Ising model on the rhombohedral lattice of chains, with J₁, J₂, J₃, J₅ and J₆

The infinite rhombohedral lattice of chains consists of the integer points (x, y, z) with x − y ≡ z mod 3, with metric R² = 10x² + 10xy + 10y² + z². Each site has a spin σ = ±1, and H = Σ J σᵢσⱼ, counting each pair once, with couplings labelled by symmetry class.

class | R² | example | pairs per site
1 | 9 | (0,0,0) to (0,0,3) | 1
2 | 11 | (0,0,0) to (1,0,1) | 3
3 | 14 | (0,0,0) to (0,1,2) | 3
5 | 30 | (0,0,0) to (1,1,0) | 3
6 | 35 | (0,0,0) to (0,1,5) | 3

Bound the ground-state energy per site, E₀, for (J₁, J₂, J₃, J₅, J₆) = (5, 3, −2, 1, −5), (3, 2, 3, 1, 1), (20, −8, 8, −4, 5) and (4, −1, 1, −1, −1).

With spatial averages C = ⟨σᵢσⱼ⟩, the energy per site is E = J₁C₁ + 3J₂C₂ + 3J₃C₃ + 3J₅C₅ + 3J₆C₆. An inequality that holds in every state of a small cluster can be averaged over all the cluster's symmetry images. That makes it a linear constraint on these moments in any configuration, periodic or not. Below, a, b, c, … are the values on a cluster's sites, in order, and brackets give the classes of their pairs. Each step adds a constraint that the last optimum violates, and minimizes E again. The steps were picked from a wider search, with the final certificate known.

For (5, 3, −2, 1, −5), E = 5C₁ + 9C₂ − 6C₃ + 3C₅ − 15C₆. Term by term, E ≥ −38 at the moments (C₁, C₂, C₃, C₅, C₆) = (−1, −1, 1, −1, 1).
On the triangle a (1,0,−2), b (0,0,0), c (0,0,3) [bc in class 1; ab in 3; ac in 6], ⟨(b+c−a)²⟩ = 3 + 2C₁ − 2C₃ − 2C₆ ≥ 1, as the sum is odd, so L₁ = 1 + C₁ − C₃ − C₆ ≥ 0. It was −2 at the last optimum; now linear programming gives E ≥ −28 at (1, −1, 1, −1, 1).
On the triangle a (0,0,0), b (1,1,0), c (0,1,5) [ab in 5; ac, bc in 6], (a+b−c)² ≥ 1 gives L₂ = 1 + C₅ − 2C₆ ≥ 0. It was −2; now E ≥ −22 at (1, −1, 1, 1, 1).
On (0,0,0), (1,0,1), (0,0,3) [ac in 1; ab in 2; bc in 3], (a+b−c)² ≥ 1 gives L₃ = 1 − C₁ + C₂ − C₃ ≥ 0. It was −2; now E ≥ −21 at (0, −1, 0, 1, 1).
On (0,0,0), (1,0,1), (0,1,2) [ab, bc in 2; ac in 3], (a+b+c)² ≥ 1 gives L₄ = 1 + 2C₂ + C₃ ≥ 0. It was −1; now E ≥ −88/5 at (1/5, −3/5, 1/5, 1, 1).
The certificate is E + 88/5 = (36/5)L₁ + 3L₂ + (11/5)L₃ + (17/5)L₄ + (9/5)(1 − C₆), in which no term is negative. From above, a search of periodic cells suggests σ = +1 only where z ≡ 0, 2 mod 5 (5-site cell). Per cell 2 of 5, 12 of 15, 6 of 15, 0 of 15 and 0 of 15 pairs are antiparallel, which matches the optimum, so E₀ = −88/5.
Relative to the ordering energy (a uniformly random configuration’s energy minus this one’s), 88/5, the gap went 116%, 59%, 25%, 19%, 0, and dropping one constraint reopens it to 82% (L₁), 34% (L₂), 25% (L₃) or 19% (L₄). For general couplings the multipliers are (3J₁ + 3J₂ − 6J₃)/5 on L₁, 3J₅ on L₂, (3J₂ − 2J₁ − 6J₃)/5 on L₃, (J₁ + 6J₂ + 3J₃)/5 on L₄ and (6J₃ − 3J₁ − 3J₂ − 30J₅ − 15J₆)/5 on (1 − C₆). Varying J₂ alone, the proof holds for 1/6 ≤ J₂ ≤ 6. Below 1/6 the structure is beaten by σ = +1 everywhere, with moments (1, 1, 1, 1, 1). Above 6 it is beaten by σ = −1 only where x + 2y + z ≡ 0, 1 mod 4 (4-site cell), with moments (0, −2/3, 1/3, 1/3, 2/3).

For (3, 2, 3, 1, 1), E = 3C₁ + 6C₂ + 9C₃ + 3C₅ + 3C₆. With L₁ to L₄, E ≥ −18 at (−1, 0, −1, −1, −1).
On (0,0,0), (1,1,0), (0,1,2) [ac, bc in 3; ab in 5], (a+b+c)² ≥ 1 gives L₅ = 1 + 2C₃ + C₅ ≥ 0. It was −2; now E ≥ −12 at (−1, −1/2, 0, −1, −1).
On the sites of L₁, (a+b+c)² ≥ 1 gives L₆ = 1 + C₁ + C₃ + C₆ ≥ 0. It was −1; now E ≥ −9 at (−1, −1/2, 0, −1, 0).
On the sites of L₃, (a+b+c)² ≥ 1 gives L₇ = 1 + C₁ + C₂ + C₃ ≥ 0. It was −1/2, but (−1/2, −1/2, 0, −1, −1/2) still reaches −9.
On the sites of L₂, (a+b+c)² ≥ 1 gives L₈ = 1 + C₅ + 2C₆ ≥ 0. It was −1; now E ≥ −8 at (−1/3, −1/3, −1/3, −1/3, −1/3).
On a (0,1,−1), b (0,0,0), c (1,1,0), d (1,0,1), e (0,1,2) [ae in 1; ab, ac, bd, cd, de in 2; ad, be, ce in 3; bc in 5], ⟨(a+b+c+d+e)²⟩ = 5 + 2C₁ + 10C₂ + 6C₃ + 2C₅ ≥ 1, so L₉ = 2 + C₁ + 5C₂ + 3C₃ + C₅ ≥ 0. It was −4/3; now E ≥ −48/7 at (3/7, −1/7, −5/7, 3/7, −5/7).
On a (0,0,0), b (1,1,0), c (−1,2,0), d (0,1,2), e (0,1,5) [de in 1; ad, bd, cd in 3; ab, ac, bc in 5; ae, be, ce in 6], ⟨(a+b+c+d+e)²⟩ = 5 + 2C₁ + 6C₃ + 6C₅ + 6C₆ ≥ 1, so L₁₀ = 2 + C₁ + 3C₃ + 3C₅ + 3C₆ ≥ 0. It was −4/7; now E ≥ −20/3 at (1/3, −1/9, −7/9, 5/9, −5/9).
The certificate is E + 20/3 = (4/3)L₄ + (4/3)L₅ + 2L₆ + (2/3)L₉ + (1/3)L₁₀. Take σ = −1 only where 2x + y − 5z ≡ 0, 3, 6 mod 18 (6-site cell). Per cell 2 of 6, 10 of 18, 16 of 18, 4 of 18 and 14 of 18 pairs are antiparallel, which matches the optimum, so E₀ = −20/3.
Relative to the ordering energy, 20/3, the gap went 170%, 80%, 35%, 35%, 20%, 2.9%, 0, and dropping one constraint reopens it to 8.0% (L₄), 8.0% (L₅), 20% (L₆), 8.0% (L₉) or 2.9% (L₁₀). The simpler choice of σ = −1 only where z ≡ 0, 1 mod 4 (4-site cell) has moments (0, 0, −1, 1, 0), so the certificate's nonzero term is L₁₀ = 2, and it lies (1/3)·2 = 2/3 above the lower bound.

For (20, −8, 8, −4, 5), E = 20C₁ − 24C₂ + 24C₃ − 12C₅ + 15C₆. With L₁ to L₁₀, E ≥ −65 at (−1, 1, −1, 1, 1).
On the sites of L₄, (a−b+c)² ≥ 1 gives L₁₁ = 1 − 2C₂ + C₃ ≥ 0. It was −2; now E ≥ −47 at (−1, 1, 1, 1, −1).
On the sites of L₃, (a−b+c)² ≥ 1 gives L₁₂ = 1 + C₁ − C₂ − C₃ ≥ 0. It was −2; now E ≥ −43 at (−1, 1/3, −1/3, 1, 1/3).
The certificate is E + 43 = 15L₆ + 11L₁₁ + 2L₁₂ + 3(1 + C₁) + 12(1 − C₅). Take σ = −1 only where z ≡ 0, 1, 2 mod 6 (6-site cell). Per cell 6 of 6, 6 of 18, 12 of 18, 0 of 18 and 6 of 18 pairs are antiparallel, which matches the optimum, so E₀ = −43.
Relative to the ordering energy, 43, the gap went 51%, 9.3%, 0, and dropping one constraint reopens it to 47% (L₆), 51% (L₁₁) or 9.3% (L₁₂). For general couplings the multipliers are 3J₆ on L₆, J₃ − J₂ − J₆ on L₁₁, 2J₆ − J₂ − 2J₃ on L₁₂, J₁ + J₂ + 2J₃ − 5J₆ on (1 + C₁) and −3J₅ on (1 − C₅). Varying J₂ alone, the proof holds for −11 ≤ J₂ ≤ −6. Below −11 the structure is beaten by σ = −1 only where z ≡ 0, 1, 2, 3, 4 mod 10 (10-site cell), with moments (−1/5, 3/5, 1/5, 1, −1).

For (4, −1, 1, −1, −1), E = 4C₁ − 3C₂ + 3C₃ − 3C₅ − 3C₆. With L₁ to L₁₂, E ≥ −54/5 at (−3/5, 1/5, −3/5, 1, 1).
The certificate is E + 54/5 = (9/5)L₁ + (11/5)L₇ + (13/5)L₁₁ + 3(1 − C₅) + (6/5)(1 − C₆). Take σ = +1 only where z ≡ 0, 1 mod 5 (5-site cell). Per cell 4 of 5, 6 of 15, 12 of 15, 0 of 15 and 0 of 15 pairs are antiparallel, which matches the optimum, so E₀ = −54/5.
Relative to the ordering energy, 54/5, dropping one constraint reopens the gap to 11% (L₁), 13% (L₇) or 48% (L₁₁). As C₂ = 1/5 − (1/5)L₁ + (1/5)L₇ − (2/5)L₁₁ + (1/5)(1 − C₆), any configuration within ε of E₀ has 1/5 − (2/13)ε ≤ C₂ ≤ 1/5 + (1/6)ε.

The searches whose results were kept took 0.01 s, with candidate clusters and inequalities already listed.